Is Seidl's plan optimal for three electrons with a softened Coulomb repulsion?

On a continuous line, the unit cells from x = 0 to 13 have constant densities ρ = A 0.2, B 0.2, C 0.4, D 0.8, E 0.4, F 0.2, G 0.2, H 0.1, J 0.1, K 0.1, L 0.1, M 0.1, P 0.1. Pairs at distance d repel with w = 1/√(d² + 30.25). V is the least mean repulsion of any plan, a joint distribution of the 3 positions with density ρ.

Bounds on V are rounded outwards (lower ones down, upper ones up), and percentages come from the printed numbers. Numbers after “at least” are rounded down, and those after “within” up, as is the constant κ.

With ∫xρ = 14.4 and ∫x²ρ = 97.40, the mean d² of a pair is at most (97.40 − 207.36/3) ≈ 28.3, which would need a fixed centre of mass. As w is falling and convex in d², V ≥ 0.392.

The running totals of ρ are 0.2, 0.4, 0.8, 1.6, 2, 2.2, 2.4, 2.5, 2.6, 2.7, 2.8, 2.9, 3. Seidl's plan puts particles where they reach t, t + 1 and t + 2, for t uniform in (0, 1), moving linearly through
t | positions | repulsion, at the unrounded positions
0 | 0, 3.25, 5 | 0.464
0.2 | 1, 3.5, 6 | 0.466
0.4 | 2, 3.75, 7 | 0.464
0.5 | 2.25, 3.88, 8 | 0.445
0.6 | 2.5, 4, 9 | 0.427
0.7 | 2.75, 4.25, 10 | 0.411
0.8 | 3, 4.5, 11 | 0.396
0.9 | 3.13, 4.75, 12 | 0.380
1 | 3.25, 5, 13 | 0.366
Integrating over t gives V ≤ 0.43348017. The plan would be optimal if w were convex in d, but w is concave below d ≈ 3.89. The tangent at d = 7 stays under w down to 0, and using it on that stretch makes w convex and gives V ≥ 0.41933913. The two differ because neighbours come within 1.50.

A plan on cell centres becomes a continuous one, with the same distances, when all particles slide together across their cells. This one gives V ≤ 0.43153:
probability | cells | d | repulsion, rounded
0.2 | AEF | 4, 5, 1 | 0.14704 + 0.13453 + 0.17889 = 0.46046
0.2 | BEG | 3, 5, 2 | 0.15962 + 0.13453 + 0.17087 = 0.46502
0.1 | CDH | 1, 5, 4 | 0.17889 + 0.13453 + 0.14704 = 0.46046
0.1 | CDJ | 1, 6, 5 | 0.17889 + 0.12286 + 0.13453 = 0.43628
0.1 | CDK | 1, 7, 6 | 0.17889 + 0.11233 + 0.12286 = 0.41408
0.1 | CDL | 1, 8, 7 | 0.17889 + 0.10301 + 0.11233 = 0.39423
0.1 | DDM | 0, 8, 8 | 0.18182 + 0.10301 + 0.10301 = 0.38784
0.1 | DDP | 0, 9, 9 | 0.18182 + 0.09481 + 0.09481 = 0.37144

For a lower bound, take any plan and round each coordinate up or down at random, independently and without bias, to a mesh of spacing h. That adds a variance of h²/6 on average, so if w″ ≤ κ the repulsion rises by at most κh²/6 for each pair, or κh²/2 in all. Here w″ peaks at d² = 45.375, and κ = 0.00122 suffices. Whatever the plan, each cell's weight goes equally to its ends, giving node occupations m. So for any potential u on the nodes, the rounded plan costs at least the mesh bound, Σmu + min(repulsion − Σu), minimized over all their configurations. For h = 1, with an optimal u rounded:
x = 0, 1, 2, 3, 4, 5, 6, 7, 8, 9, 10, 11, 12, 13: m = 0.1, 0.2, 0.3, 0.6, 0.6, 0.3, 0.2, 0.15, 0.1, 0.1, 0.1, 0.1, 0.1, 0.05; u = 0.0923, 0.11732, 0.14025, 0.15646, 0.16285, 0.15829, 0.14285, 0.11992, 0.09567, 0.07261, 0.05156, 0.03291, 0.01538, 0
Rounded down, Σmu is 0.387213 and the minimum is 0.041998, with particles at 3, 3 and 11.

Finer meshes, with upper bounds from sliding plans across cells of side h (the best of which stands for V in gap/V), give
h | nodes | mesh bound | κh²/2, rounded up | V ≥ | V ≤ | gap/V | time
1 | 14 | 0.42921 | 0.00061 | 0.42860 | 0.43153 | 0.68% | 0.02 s
1/2 | 27 | 0.43013 | 0.00016 | 0.42997 | 0.43073 | 0.18% | 0.02 s
1/4 | 53 | 0.430371 | 0.000039 | 0.430332 | 0.430519 | 0.043% | 0.04 s
1/8 | 105 | 0.430425 | 0.000010 | 0.430415 | 0.430464 | 0.011% | 0.1 s
1/16 | 209 | 0.4304411 | 0.0000024 | 0.4304387 | 0.4304505 | 0.0027% | 0.7 s
1/32 | 417 | 0.43044493 | 0.00000060 | 0.43044433 | 0.43044729 | 0.00069% | 5 s

In the finest mesh plan, particles can coincide, and the centre of mass has variance 0.94, against 1.6 in Seidl's. A particle's mean distance to its nearest neighbour, by its cell, is (uncertified)
cell | A | B | C | D | E | F | G | H | J | K | L | M | P
Seidl's plan | 2.88 | 2.12 | 1.56 | 1.88 | 1.56 | 2.12 | 2.88 | 3.69 | 4.56 | 5.37 | 6.12 | 6.88 | 7.62
mesh plan | 4.25 | 2.73 | 1.25 | 0.78 | 1.36 | 0.75 | 2.27 | 3.73 | 4.88 | 5.97 | 7.17 | 7.91 | 8.56

The best of these bounds are 0.43044433 ≤ V ≤ 0.43044729, so Seidl's plan is too high by at least 0.70%. Changing the range in w = 1/√(d² + s), and taking the better of the mesh h = 1/16 and the bounds from Seidl's plan:
s | V ≥ | V ≤ | Seidl's plan | which is
2.25 | 0.81996 | 0.82008 | 0.82008 | within 0.015%, but not proved optimal
12.25 | 0.57396 | 0.57400 | 0.57517 | too high by at least 0.20%
81 | 0.29612 | 0.29613 | 0.29817 | too high by at least 0.68%
272.25 | 0.174003 | 0.174005 | 0.174828 | too high by at least 0.47%